Temple and Schur bounds for Cu₂Ni₂ as a butterfly

Sites 1, 2 are Cu²⁺ (s = 1/2); sites 3, 4 are Ni²⁺ (s = 1). H = Σ J Sᵢ·Sⱼ over 5 bonds (model values, cm⁻¹):
J = 80 on 1–3
J = 60 on 2–4
J = 45 on 1–4
J = 40 on 2–3
J = 10 on 1–2
Bound E(S), the lowest energy of total spin S, and find the ground state's spin.

Bounds are rounded outwards (lower ones down, upper ones up), and the squared elements w and the terms of Schur's sum are rounded up. Errors and differences come from the printed numbers.

With S(…) summing spins, H is H₀ = 10 S₁·S₂ + 45 S(1,2)·S(3,4) plus V = 35 S₁·S₃ − 5 S₂·S₃ + 15 S₂·S₄. If S(1,2) and S(3,4) have spins a and b, H₀ has Kambe's levels ε = −17.5 a(a+1) − 22.5 b(b+1) + 22.5 S(S+1) − 7.5. Piece by piece,
  35 S₁·S₃ ≥ −35×(1/2)×(1 + 1) = −35
  −5 S₂·S₃ ≥ −5×(1/2)×1 = −2.5
  15 S₂·S₄ ≥ −15×(1/2)×(1 + 1) = −15
So V ≥ −35 − 2.5 − 15 = −52.5.

By Weyl, a sector's nth level is at least its nth ε − 52.5; ρ is this bound for n = 2. Its first Kambe state has ⟨H⟩ = η ≥ E, where each bond of V adds J × projection factors × the dot product of the groups it joins. V's squared elements w to other states follow from 6j symbols, and only nonzero ones are listed. Temple gives E ≥ η − Σw/(ρ − η) if η < ρ. The Schur complement gives E ≥ L if L < ρ and Σ w/(ε − 52.5 − L) ≤ η − L.

S = 1, 4 multiplets: (a, b) = (1, 2) at ε = −132.5, (1, 1) at −42.5, (0, 1) at −7.5, (1, 0) at 2.5.
  η = −132.5 + 35×(1/2)×(1/2)×(−3) − 5×(1/2)×(1/2)×(−3) + 15×(1/2)×(1/2)×(−3) = −166.25, and ρ = −95.
  To (1, 1) at −42.5: w = (35 − 5 − 15)²×5/48 < 23.44
  To (0, 1) at −7.5: w = (35 + 5 + 15)²×5/24 < 630.3
  Temple: E ≥ −166.25 − 653.74/71.25 ≥ −175.43.
  Schur: L = −172.18 works, as 23.44/77.18 + 630.3/112.18 ≤ 0.304 + 5.619 = 5.923 ≤ 5.93.

S = 0, 2 multiplets: (a, b) = (1, 1) at ε = −87.5, (0, 0) at −7.5.
  η = −87.5 + 35×(1/2)×(1/2)×(−2) − 5×(1/2)×(1/2)×(−2) + 15×(1/2)×(1/2)×(−2) = −110, and ρ = −60.
  To (0, 0) at −7.5: w = (35 + 5 + 15)²×1/2 = 1512.5
  Temple: E ≥ −110 − 1512.5/50 ≥ −140.25, worse than Weyl's −140.
  Schur: L = −131.24 works, as 1512.5/71.24 ≤ 21.232 ≤ 21.24.

Diagonalization certifies −170.286 ≤ E(1) ≤ −170.285. Errors from that upper end, relative to η − E ≈ −166.25 + 170.285 = 4.035, with Schur and Ritz keeping the lowest Kambe states exactly:
  Weyl: ≥ −185 (365%)
  Temple: ≥ −175.43 (128%)
  1 state: ≥ −172.18 (47%), ≤ −166.25 (100%)
  2 states: ≥ −171.95 (41%), ≤ −166.45 (95.0%)
  3 states: ≥ −170.312 (0.67%), ≤ −170.227 (1.4%)
Second-order perturbation theory, −166.25 − 23.44/90 − 630.3/125 ≈ −171.55, is too low by 31% of η − E.

For other spins Weyl gives E(2) ≥ −95 from (1, 2), E(3) ≥ 40 from (1, 2). So S = 1 is lowest, by between −131.24 + 170.285 = 39.045 and −110 + 170.286 = 60.286 cm⁻¹.